Glauber dynamics of the Ising antiferromagnet on the honeycomb bilayer

Every site of the honeycomb bilayer (each site has 3 in-plane bonds and 1 interlayer bond) has a spin + or −. A configuration's weight has a factor 3/5 per in-plane bond with equal spins and 5/6 per interlayer bond with equal spins. At rate 1 each site is redrawn given the rest. Bound the generator's least nonzero decay rate Δ, for all large periodic systems whose sides are multiples of 6 cells.

All bounds and ranges are rounded outwards (lower limits down, upper ones up). The percentage width comes from the printed bounds.

Dobrushin's bound. A one-site difference between two coupled copies heals at rate 1. It spreads to a neighbour no faster than its influence, the total variation by which it changes that neighbour's law. So Δ ≥ 1 − Σ influence. Throughout, outside neighbours are treated as independent, even if shared or adjacent, which only adds cases. A site's law, as one neighbour (the partner) changes, with one row for each value of its odds:
other neighbours | odds +:− without the partner | P(+) if the partner is +, − | influence (decimals rounded up)
in-plane bond:
in-plane ++, interlayer + | 3:10 | 9/59, 1/3 | 32/177
in-plane ++, interlayer − | 54:125 | 162/787, 18/43 | 0.2128
in-plane +−, interlayer + | 5:6 | 1/3, 25/43 | 32/129
in-plane +−, interlayer − | 6:5 | 18/43, 2/3 | 32/129
in-plane −−, interlayer + | 125:54 | 25/43, 625/787 | 0.2128
in-plane −−, interlayer − | 10:3 | 2/3, 50/59 | 32/177
interlayer bond:
in-plane +++ | 27:125 | 9/59, 162/787 | 0.0534
in-plane ++− | 3:5 | 1/3, 18/43 | 11/129
in-plane +−− | 5:3 | 25/43, 2/3 | 11/129
in-plane −−− | 125:27 | 625/787, 50/59 | 0.0534
Here 1 − (3·32/129 + 1·11/129) gives Δ ≥ 22/129.

Pairs. Minus the generator is a sum H of projectors hₓ = 1 − (conditional average over site x), which commute unless adjacent, so H² ≥ H + Σ{h,h′} over bonds. Also {h,h′} ≥ −c(h + h′), with c the two sites' maximal correlation given the rest. The largest distinct values:
bond | their odds without each other | joint weights | c²
in-plane | 5:6, 5:6 | [[25,50], [50,36]] | 1600²/(75·86·75·86) = 1024/16641
interlayer | 3:5, 3:5 | [[9,18], [18,25]] | 99²/(27·43·27·43) = 121/16641
So the largest c on each bond equals the largest influence, and this gains nothing on Dobrushin.

The coefficient of h may depend on the other sites, which h leaves alone. An exact check shows {h,h′} + ah + a′h′ ≥ 0 with these a, listed by the site's odds without its partner, for partner +, −:
in-plane bond: 3:10 → 0.24, 0.17; 54:125 → 0.24, 0.21; 5:6 → 0.26, 0.25; 6:5 → 0.25, 0.26; 125:54 → 0.21, 0.24; 10:3 → 0.17, 0.24
interlayer bond: 27:125 → 0.06, 0.06; 125:27 → 0.06, 0.06; 3:5 → 0.09, 0.09; 5:3 → 0.09, 0.09
Over its bonds, a site's a add up, for example, to 3·0.24 + 0.06 = 0.78 amid in-plane +++, interlayer +; 3·0.24 + 0.06 = 0.78 amid in-plane +++, interlayer −; 0.17 + 2·0.26 + 0.09 = 0.78 amid in-plane ++−, interlayer +; 0.21 + 2·0.25 + 0.09 = 0.8 amid in-plane ++−, interlayer −; 2·0.25 + 0.21 + 0.09 = 0.8 amid in-plane +−−, interlayer +; 2·0.26 + 0.17 + 0.09 = 0.78 amid in-plane +−−, interlayer −; 3·0.24 + 0.06 = 0.78 amid in-plane −−−, interlayer +. The largest possible sum is 0.8, so Δ ≥ 0.2.

Clusters. A semidefinite program shares the products in H² among the bonds and the connected sets of k sites, so that each set's Σb{h,h′} + Σah is ≥ 0 for every boundary. Then Δ ≥ 1 − Σa, summed over the sets that contain a site.
k | shapes | boundary cases | Δ ≥ (each a constant) | Δ ≥ (each a depends on the neighbours) | unknowns in the latter | seconds
2 | 2 | 31 | 0.170 | 0.230 | 20 | 0.02
3 | 2 | 187 | 0.196 | 0.244 | 81 | 0.2
4 | 6 | 1097 | 0.218 | 0.249 | 207 | 8
Without the positive products of non-neighbours, k = 4 gives 0.244.

Upper bound. Δ ≤ ⟨H²⟩/⟨H⟩ for any test function. Take Σεₓuₓ, with u = 1, −1 on +, − and ε alternating in sign. With dₓ = hₓuₓ, the ratio is 1 + 2Σ_bonds Re(ε*ε′)⟨dd′⟩/Σ_sites |ε|²⟨d²⟩. Each average lies between its extremes over all boundary conditions of a surrounding patch:
patch | ⟨d²⟩ | ⟨dd′⟩ in-plane | ⟨dd′⟩ interlayer | Δ ≤
8 sites (0.02 s) | 0.737 to 0.855 | 0.155 to 0.196 | 0.0512 to 0.0666 | 0.397
10 sites (0.02 s) | 0.757 to 0.851 | 0.158 to 0.194 | 0.0527 to 0.0665 | 0.382
14 sites (0.04 s) | 0.787 to 0.836 | 0.164 to 0.191 | 0.0557 to 0.066 | 0.345
20 sites (0.6 s) | 0.797 to 0.832 | 0.173 to 0.185 | 0.059 to 0.0636 | 0.306
Per cell, the last is 1 + (−12·0.173 − 4·0.059)/(4·0.832). So 0.249 ≤ Δ ≤ 0.306, a width of 19% of the upper bound.